Ground-state bootstrap of a star of double wells

On the whole of ℝ⁴, with ħ = 1, H = ½(p_x² + p_y² + p_z² + p_w²) + V and
  V = −0.5(x² + y² + z² + w²) + (x⁴ + y⁴ + z⁴ + w⁴) + 0.5[(x − w)² + (x − y)² + (x − z)²].
Bound the ground energy E₀ on both sides.

Bounds, including derived ones, are rounded outwards (lower ones down, upper ones up). Widths, growth factors and percentages come from the printed numbers, and keep two significant digits.

Expanded, V = x⁴ + y⁴ + z⁴ + w⁴ + x² − xy − xz − xw. The ground state is invariant under (x, y, z, w) → (−x, −y, −z, −w), (z, w) → (w, z) and (y, z) → (z, y). The partial derivatives of V are
  V_x = 4x³ + 2x − y − z − w
  V_y = 4y³ − x
  V_z = 4z³ − x
  V_w = 4w³ − x
Stationarity, ⟨[H, O]⟩ = 0, gives
  O = xp_x: ⟨p_x²⟩ = 4⟨x⁴⟩ + 2⟨x²⟩ − ⟨xy⟩ − ⟨xz⟩ − ⟨xw⟩
  O = yp_y: ⟨p_y²⟩ = 4⟨y⁴⟩ − ⟨xy⟩
  O = xp_y − yp_x: −4⟨x³y⟩ + 4⟨xy³⟩ − ⟨x²⟩ − 2⟨xy⟩ + ⟨y²⟩ + ⟨yz⟩ + ⟨yw⟩ = 0
  O = xp_z − zp_x: −4⟨x³z⟩ + 4⟨xz³⟩ − ⟨x²⟩ − 2⟨xz⟩ + ⟨yz⟩ + ⟨z²⟩ + ⟨zw⟩ = 0
  O = xp_w − wp_x: −4⟨x³w⟩ + 4⟨xw³⟩ − ⟨x²⟩ − 2⟨xw⟩ + ⟨yw⟩ + ⟨zw⟩ + ⟨w²⟩ = 0
So E₀ = ⟨ε⟩, with ε = 3x⁴ + 3y⁴ + 3z⁴ + 3w⁴ + 2x² − 2xy − 2xz − 2xw.

Every state has ⟨O†O⟩ ≥ 0, and the ground state also has ⟨O†[H, O]⟩ ≥ 0, as O cannot lower its energy. For O = ∂_x + W, with a polynomial W, these are ⟨P⟩ ≥ 0 and ⟨N⟩ ≥ 0, where
  P = xV_x + W² − W_x, N = ½V_xx − 2WV_x + 0.5|∇W|², and likewise in the other variables.

From below:
  O = ∂_x + 1.7x − 0.3y − 0.3z − 0.3w: P₁ = 4x⁴ + 4.89x² − 2.02xy − 2.02xz − 2.02xw + 0.09y² + 0.18yz + 0.18yw + 0.09z² + 0.18zw + 0.09w² − 1.7
  O = ∂_y − 0.3x + 1.3y: P₂ = 4y⁴ + 0.09x² − 1.78xy + 1.69y² − 1.3
  O = ∂_z − 0.3x + 1.3z: P₃ = 4z⁴ + 0.09x² − 1.78xz + 1.69z² − 1.3
  O = ∂_w − 0.3x + 1.3w: P₄ = 4w⁴ + 0.09x² − 1.78xw + 1.69w² − 1.3
  ε − 0.5P₁ − 0.5P₂ − 0.5P₃ − 0.5P₄ = x⁴ + y⁴ + z⁴ + w⁴ − 0.58x² − 0.1xy − 0.1xz − 0.1xw − 0.89y² − 0.09yz − 0.09yw − 0.89z² − 0.09zw − 0.89w² + 2.8
This is 1.85 plus a sum of squares, whose exact Gram matrix has size 11.
Hence E₀ ≥ 1.85.

From above:
  O = ∂_x + 2.8x: N₅ = −22.4x⁴ − 5.2x² + 5.6xy + 5.6xz + 5.6xw + 4.92
  O = ∂_y + 2.7y: N₆ = −21.6y⁴ + 5.4xy + 6y² + 3.645
  O = ∂_z + 2.7z: N₇ = −21.6z⁴ + 5.4xz + 6z² + 3.645
  O = ∂_w + 2.7w: N₈ = −21.6w⁴ + 5.4xw + 6w² + 3.645
  −ε − 0.18N₅ − 0.18N₆ − 0.18N₇ − 0.18N₈ = 1.032x⁴ + 0.888y⁴ + 0.888z⁴ + 0.888w⁴ − 1.064x² + 0.02xy + 0.02xz + 0.02xw − 1.08y² − 1.08z² − 1.08w² − 2.8539
This equals −4.2 + vᵀGv, where the positive pivots of G's Gaussian elimination show that it is a sum of squares:
  v = (w², z², y², xw, xz, xy, x², 1), G = [0.888, 0, 0, 0, 0, 0, −0.01, −0.54; 0, 0.888, 0, 0, 0, 0, −0.01, −0.54; 0, 0, 0.888, 0, 0, 0, −0.01, −0.54; 0, 0, 0, 0.02, 0, 0, 0, 0.01; 0, 0, 0, 0, 0.02, 0, 0, 0.01; 0, 0, 0, 0, 0, 0.02, 0, 0.01; −0.01, −0.01, −0.01, 0, 0, 0, 1.032, −0.532; −0.54, −0.54, −0.54, 0.01, 0.01, 0.01, −0.532, 1.3461], pivots ≈ 0.89, 0.89, 0.89, 0.020, 0.020, 0.020, 1.0, 0.052
Hence E₀ ≤ 4.2.

Give weight 1 to x, y, z and w and weight 2 to each momentum. Both conditions, for all O up to a total weight, and stationarity, for products of two such O, form a semidefinite program in the moments. Its least and greatest ⟨H⟩ bound E₀, and its duals are checked exactly. The width between the bounds is relative to the zero-point energy, E₀ − min V ≈ 3.13.

constraints | free moments | lower | upper | width | seconds
⟨V⟩ with position moments only | 15 | −0.2501 | none | — | 0.04
weight 2, without ⟨O†[H, O]⟩ ≥ 0 | 14 | 2.09 | none | — | 0.06
weight 2 (19 operators) | 14 | 2.09 | 4.09 | 0.64 | 0.09
weight 3 (55 operators) | 42 | 2.8674 | 2.966 | 0.032 | 0.5
weight 4 (140 operators) | 101 | 2.875139 | 2.8767 | 5.0×10⁻⁴ | 7

Trial states give E₀ ≤ 2.931 (Hartree product) and E₀ ≤ 2.875178 (15 oscillator states a variable). The bootstrap's upper bound passes the first at weight 4.

With constraints left out at weight 3, each bound's distance from the opposite end of the best interval, [2.875139, 2.875178], grows by the factor in brackets:

restriction | lower | upper
momenta appear in no product | 2.856 (×2.5) | 3.95 (×12)
no O above weight 2 mixes variables | 2.864 (×1.4) | 2.99 (×1.3)
⟨O†[H, O]⟩ ≥ 0 only to weight 2, stationarity kept | 2.09 (×100) | 4.09 (×13)
⟨O†O⟩ only to weight 2 | 2.09 (×100) | 4.09 (×13)
no O of weight 3 acts on x | 2.72 (×20) | 3.19 (×3.5)

The same constraints bound other means. The further columns are uncertified.

mean of | certified at weight 3 | a loose optimum at weight 2, without ⟨O†[H, O]⟩ ≥ 0 | Hartree product state
x² | [0.242, 0.256] | 0.35 | 0.23
y² | [0.280, 0.301] | 0.43 | 0.29
xy | [0.033, 0.047] | 0.10 | 0 within 10⁻⁴
zw | [0.001, 0.021] | 0.046 | 0 within 10⁻⁴
x⁴ | [0.169, 0.183] | 0.12 | 0.15
p_x² | [1.071, 1.098] | 0.87 | 1.08

The covariance of x and y is in [0.033, 0.047], so they are correlated. A Gaussian with variances 0.23, 0.28, 0.28 and 0.28 gives E₀ ≤ 2.978, above the best upper bound by 3.3% of the zero-point energy. The harmonic approximation min V + ½Σω, with min V ≈ −0.25 and ω ≈ 1.41, 1.73, 1.73, 2.45, gives 3.41, which is provably too high.